A one-dimensional cluster ABC with contact forces

The real line holds one particle A of mass 9, one particle B of mass 3 and one particle C of mass 1. H = Σpᵢ²/2mᵢ + Σgᵢⱼδ(xᵢ − xⱼ) over three pairs (ħ = 1), where g(AB) = −4, g(AC) = 1 and g(BC) = −3. Is ABC stable, and where is the bottom E of its spectrum?

Decimal bounds, including those on the margin of stability, are rounded outwards (lower ones down, upper ones up). Percentages come from the printed bounds.

A pair of reduced mass μ has the cusp exp(−κ|x|), with κ = −μg: κ(AB) = 4 × 9/4 = 9, κ(AC) = −1 × 9/10 = −9/10 and κ(BC) = 3 × 3/4 = 9/4. So AB is bound at −½ × 9 × 4 = −18 and BC is bound at −½ × 9/4 × 3 = −27/8.

Hall–Post: the internal kinetic energy is the sum of the pairs' relative ones with weights (mᵢ + mⱼ)/13, and each weight divides that pair's energy. Dropping the AC repulsion leaves E ≥ −18/(12/13) − (27/8)/(4/13) = −975/32 ≥ −30.4688.

Barta: E is at least the least Hψ/ψ of any positive ψ. The product ψ of the three cusps cancels every δ, and decays in each gap at the rate a = Σκ of the pairs spanning it. With vᵢ = −∂ᵢ ln ψ/mᵢ, the three orderings up to reflection have
ordering | a | v | Hψ/ψ = −Σ½mv² | probability
ABC | 81/10, 27/20 | −9/10, 9/4, 27/20 | −729/200 − 243/32 − 729/800 = −243/20 | 25/46
ACB | 81/10, 45/4 | −9/10, −63/20, 15/4 | −729/200 − 3969/800 − 675/32 = −297/10 | 3/46
BAC | 45/4, 27/20 | −15/4, 11/10, 27/20 | −675/32 − 1089/200 − 729/800 = −549/20 | 9/23
The least value, in ACB, proves E ≥ −297/10 = −29.7000. The probabilities go as 1/Πa, and averaging gives E ≤ −17739/920 ≤ −19.2815.

The v need not be a gradient. Squaring ∂ᵢ + mᵢvᵢ proves E ≥ −max Σ½mv² whenever the separation speeds of two neighbours, before and after their exchange, add up to at least −2g: 8 for AB, −2 for AC and 6 for BC. The optimum rounds to this, with v reversed and negated in mirror images.
ordering | v | Σ½mv²
ABC | −1.18, 2.69, 2.51 | 20.27
ACB | −0.64, −3.2, 2.98 | 20.2838
BAC | −3.22, 0.91, 1.47 | 20.3595
In BAC, for instance, BA has 4.13 + 3.87 = 8 with ABC and AC has 0.56 − 2.56 = −2 with BCA. Hence E ≥ −20.3595.

For an upper bound, let the rate in a gap depend freely on the two groups that it separates: a = 9.2 for A–BC, 10.4 for B–AC and 1.8 for C–AB.
ordering | probability | v | Σ½mv² | contacts Σga
ABC | 0.4860 | −46/45, 37/15, 1.8 | 15.45 | −36.8 − 5.4 = −42.2
ACB | 0.0841 | −46/45, −1.2, 52/15 | 23.45 | 9.2 − 31.2 = −22
BAC | 0.4299 | −52/15, 43/45, 1.8 | 23.76 | −41.6 + 1.8 = −39.8
The unrounded entries give E ≤ −19.7762, and sums of 3, 8 and 24 such functions give −19.8771, −19.9773 and −19.9850 (0.63 s).

Against E ≤ −19.9850, relative gaps are 52% for Hall–Post, 49% for Barta and 1.6% for the unrounded v, whose bound is −20.3130 (8 ms). Dropping the AC repulsion lowers that to −21.992. Uncertified, the optimum's multipliers (and the trial state) give probability 0.420 (0.460) to ABC, 0.462 (0.451) to BAC and 0.118 (0.089) to ACB, while ⟨δ⟩ is 8.91 (8.96) for AB, 1.36 (1.49) for AC and 2.11 (1.87) for BC.

Thresholds are −18 for C + AB, −27/8 for A + BC and 0 for B + AC. So ABC is stable, by at least 1.9850 and at most 2.3130, against C + AB.